Density-matrix conditions for a 10-site piece of the triangular lattice in the Hubbard model

The sites, with one orbital each, lie on a triangular grid:

               1
 2   3   4   5   6   7
   8       9      10

The 13 nearest-neighbour bonds are 2–3–4–5–6–7, 1–5, 1–6, 2–8, 3–8, 4–9, 5–9, 6–10 and 7–10. The Hamiltonian is H = −t Σ hᵢⱼ + U Σ nᵢ↑nᵢ↓, where hᵢⱼ = Σσ (c†ᵢσ cⱼσ + h.c.) hops along a bond. Here t = 1 and U = 4, so energies are in units of t.

We bound E₀, the lowest energy of this finite lattice model with 10 electrons and any spin, by minimizing ⟨H⟩ under conditions that every two-electron density matrix obeys. The dual solutions are verified in interval arithmetic.

Bounds are rounded outwards (lower ones down, upper ones up). Gaps, gains and their percentages come from the printed numbers.

The one-electron levels are −2.871, −2.204, −1.625, −0.556, 0.497, 1 (twice), 1.312, 1.581 and 1.866, so 10 free electrons close a shell below a gap of 0.503. The best determinant found, which breaks spin symmetry with |n↑ − n↓| up to 0.86, gives E₀ ≤ −4.616 and a Lanczos vector of spin 0 over 63,504 determinants gives E₀ ≤ −6.110, a correlation energy of 1.494.

Averaged over spin rotations and the four permutations of the sites that preserve H, the one- and two-electron density matrices have 1331 distinct entries, which fix ⟨H⟩ and are tied by ⟨Σnᵢ⟩ = 10 and ⟨c†c(Σnᵢ − 10)⟩ = 0. Condition D asks for ⟨A†A⟩ ≥ 0 for every combination A of products cc, which gives blocks of 55 singlet and 45 triplet pairs. Alone, it lets all 45 electron pairs take the ground state of two electrons with the one-body terms divided by 9. That energy is at least −0.5726 for a singlet and −0.5639 for a triplet, so E₀ ≥ 45×(−0.5726) = −25.7670. This puts 8.15 electrons in one orbital.

Q does the same for c†c†, and G for c†c less a constant, with 100 charge and 100 spin operators. T1 and T2 ask for ⟨A†A + AA†⟩ ≥ 0 with A made of ccc or of c†cc, in which three-electron terms cancel; T2 has 1000 spin-½ and 450 spin-3/2 operators. Symmetry splits the blocks further.

conditions | largest block | seconds | E₀ ≥ | gap/correlation energy
DQ | 38 | 1.4 | −8.986 | 193%
DG | 66 | 2.3 | −7.031 | 62%
DQG | 66 | 3.0 | −6.790 | 46%
DQG + T1 | 184 | 8.7 | −6.409 | 20%
DQG + T2 terms within a bond | 68 | 2.6 | −6.764 | 44%
DQG + T2 terms on any two sites | 182 | 4.6 | −6.575 | 31%
DQG + T1 + T2 | 560 | 130 | −6.226 | 7.8%

The optima found violate the missing conditions by these lowest eigenvalues, for A with a unit vector of coefficients over distinct products of spin orbitals.

optimum | Q (singlet, triplet) | G (charge, spin) | T1 (spin ½, 3/2) | T2 (spin ½, 3/2)
D | −3.8, −3.8 | −13, −33 | −3.9, −3.9 | −33, −33
DQ | imposed | −0.49, −0.54 | −0.14, −0.086 | −0.65, −0.61
DG | −0.098, −0.020 | imposed | −0.081, −0.037 | −0.11, −0.058
DQG | imposed | imposed | −0.062, −0.051 | −0.091, −0.063
DQG + T1 | imposed | imposed | imposed | −0.040, −0.037

A most violated T2 operator at the DQG optimum has 1%, 57% and 42% of its weight on one, two and three sites. Of the 0.564 that T1 and T2 gain together, T1 alone brings 68% and T2 within bonds 5%. Taking one block out of DQG lowers its unrounded bound by 0.353 for G's spin block, 0.172 for Q's singlets, 0.129 for D's singlets, 0.083 for G's charge block and 0.011 for Q's triplets, and by under 0.001 for D's triplets. Some of the uncertified optimal moments compare with the symmetry-averaged trial state's as follows.

moment | DQ | DQG | all five | trial state
⟨n₁⟩ | 1.012 | 1.018 | 1.018 | 1.013
⟨n₂⟩ | 0.984 | 0.994 | 0.973 | 0.966
⟨n₃⟩ | 1.044 | 1.036 | 1.078 | 1.106
⟨n₄⟩ | 1.040 | 1.041 | 1.074 | 1.099
⟨n₅⟩ | 0.978 | 0.961 | 0.978 | 0.989
⟨n₁↑n₁↓⟩ | 0.067 | 0.101 | 0.113 | 0.117
⟨n₂↑n₂↓⟩ | 0.037 | 0.077 | 0.077 | 0.073
⟨n₃↑n₃↓⟩ | 0.081 | 0.115 | 0.153 | 0.172
⟨n₄↑n₄↓⟩ | 0.084 | 0.128 | 0.162 | 0.175
⟨n₅↑n₅↓⟩ | 0.059 | 0.099 | 0.126 | 0.137
⟨h₁₅⟩ | 0.858 | 0.862 | 0.698 | 0.552
⟨h₁₆⟩ | 1.139 | 0.932 | 1.111 | 1.304
⟨h₂₃⟩ | 0.554 | 0.648 | 0.489 | 0.406
⟨h₂₈⟩ | 1.308 | 1.015 | 1.244 | 1.352
⟨h₃₄⟩ | 1.177 | 1.013 | 1.213 | 1.337
⟨S₁·S₅⟩ | −0.390 | −0.209 | −0.097 | −0.017
⟨S₁·S₆⟩ | −0.656 | −0.245 | −0.328 | −0.430
⟨S₂·S₃⟩ | −0.260 | −0.136 | −0.043 | −0.009
⟨S₂·S₈⟩ | −1.181 | −0.382 | −0.504 | −0.581
natural occupation 4 | 1.830 | 1.712 | 1.685 | 1.723
natural occupation 5 | 1.339 | 1.107 | 1.385 | 1.607
natural occupation 6 | 0.402 | 0.489 | 0.366 | 0.290
natural occupation 7 | 0.330 | 0.486 | 0.350 | 0.267

As the electron number N varies, the first three rungs give these lower bounds.

N | best determinant | trial spin | E₀ ≤ | DQ | DG | DQG | last gap/correlation energy
6 | −9.693 | 0 | −10.858 | −12.078 | −10.984 | −10.947 | 7.6%
7 | −9.405 | 1/2 | −10.742 | −12.523 | −11.054 | −10.984 | 18%
8 | −8.345 | 0 | −10.035 | −12.329 | −10.502 | −10.379 | 20%
9 | −6.792 | 1/2 | −8.340 | −11.189 | −9.106 | −8.984 | 42%
10 | −4.616 | 0 | −6.110 | −8.986 | −7.031 | −6.790 | 46%
11 | −2.009 | 1/2 | −3.162 | −5.657 | −4.421 | −3.871 | 61%
12 | 1.026 | 0 | 0.225 | −1.569 | −1.308 | −0.308 | 67%